Frustrating spins 1/2 on a 6-site fragment of the triangular lattice

All 6 sites have spin s = 1/2. H = Σ J Sᵢ·Sⱼ over 8 bonds:
J = 2 on 1–3, 2–3
J = 1 on 3–4, 4–5, 5–6
J = x on 1–2, 3–5, 4–6
As x rises from 0, bound the first point x* at which the ground state's total spin changes.

Bounds are rounded outwards (lower ones down, upper ones up), and the intercepts and slopes of the states' lines are rounded up. Percentages come from the printed bounds.

Write H = A + xB. For x ≤ 0, Lieb–Mattis applies to the sublattices {1,2,4,6} and {3,5}, of spins 4×1/2 = 2 and 2×1/2 = 1, so S = 1. Let E be the lowest energy with S = 1, and F that of the other 3 sectors. Certified diagonalization (<0.1 s) gives, at x = 0:
S | multiplets | energy ≥ | slope ⟨B⟩ ≤
0 | 5 | −2.882 | 0.462
1 | 9 | −3.128 | 0.588
2 | 5 | −1.681 | 0.407
3 | 1 | 1.749 | 0.751

Split B into solvable pieces:
  S₁·S₂ ≥ −(1/2)×(1/2 + 1) = −0.75
  S₃·S₅ ≥ −(1/2)×(1/2 + 1) = −0.75
  S₄·S₆ ≥ −(1/2)×(1/2 + 1) = −0.75
So B ≥ −0.75 − 0.75 − 0.75 = −2.25. By Weyl, F ≥ −2.882 − 2.25x while E's state at x = 0 gives E ≤ −3.127 + 0.588x, so x* ≥ 0.245/2.838 ≥ 0.0863.

E and F are concave, so they lie above their chords and below their states' lines ⟨A⟩ + x⟨B⟩. The spin holds while one of E's lines is under F's chords, and has changed once one of F's lines is under E's chords. A coarse scan first finds the spin changed at x = 1.5, so start there.
x = 1.5: E ≥ −3.133 with line −1.948 − 0.789x, and F ≥ −3.492 (S = 0) with line −0.316 − 2.116x.
  −3.127 + 0.588x minus F's chord is −0.245 at 0 and 1.247 at 1.5, so x* ≥ 1.5×0.245/1.492 ≥ 0.24.
  −0.316 − 2.116x minus E's chord is 2.812 at 0 and −0.357 at 1.5, so x* ≤ 1.5×2.812/3.169 ≤ 1.34.
x = 1: E ≥ −2.791 with line −2.318 − 0.472x, and F ≥ −2.501 (S = 0) with line −0.749 − 1.75x.
  [0, 1] is safe: at worst, where two of E's lines meet at 0.809/1.06, −2.678 < −2.592.
  −1.948 − 0.789x minus F's chord is −0.236 at 1 and 0.3605 at 1.5, so x* ≥ 1 + 0.5×0.236/0.5965 ≥ 1.197.
  −0.316 − 2.116x minus E's chord is 0.359 at 1 and −0.357 at 1.5, so x* ≤ 1 + 0.5×0.359/0.716 ≤ 1.251.
x = 1.28: E ≥ −2.966 with line −2.045 − 0.719x, and F ≥ −3.035 (S = 0) with line −0.443 − 2.024x.
  −2.045 − 0.719x minus F's chord is −0.263 at 1 and 0.06968 at 1.28, so x* ≥ 1 + 0.28×0.263/0.33268 ≥ 1.221.
  −0.443 − 2.024x minus E's chord is 0.324 at 1 and −0.06772 at 1.28, so x* ≤ 1 + 0.28×0.324/0.39172 ≤ 1.232.
x = 1.225: E ≥ −2.927 with line −2.077 − 0.6937x, and F ≥ −2.924 (S = 0) with line −0.4874 − 1.989x.
  [1, 1.225] is safe: at worst, at 1.225, −2.926 < −2.924.
  −2.077 − 0.6937x minus F's chord is −0.0027825 at 1.225 and 0.070064 at 1.28, so x* ≥ 1.225 + 0.055×0.0027825/0.0728465 ≥ 1.2271.
  −0.4874 − 1.989x minus E's chord is 0.003075 at 1.225 and −0.06732 at 1.28, so x* ≤ 1.225 + 0.055×0.003075/0.070395 ≤ 1.2275.

So 1.2271 ≤ x* ≤ 1.2275. The width is 0.033% of the lower end, and Weyl's bound reached 7.0% of that end. To first order in x, S = 0 would cross at (−2.882 + 3.128)/(0.588 − 0.462) ≈ 1.95. Classical spins start to cant near 0.333. Further diagonalization finds a ground state with S = 0 at x = 1.23, 1.5, 2, 3, 5 and 10.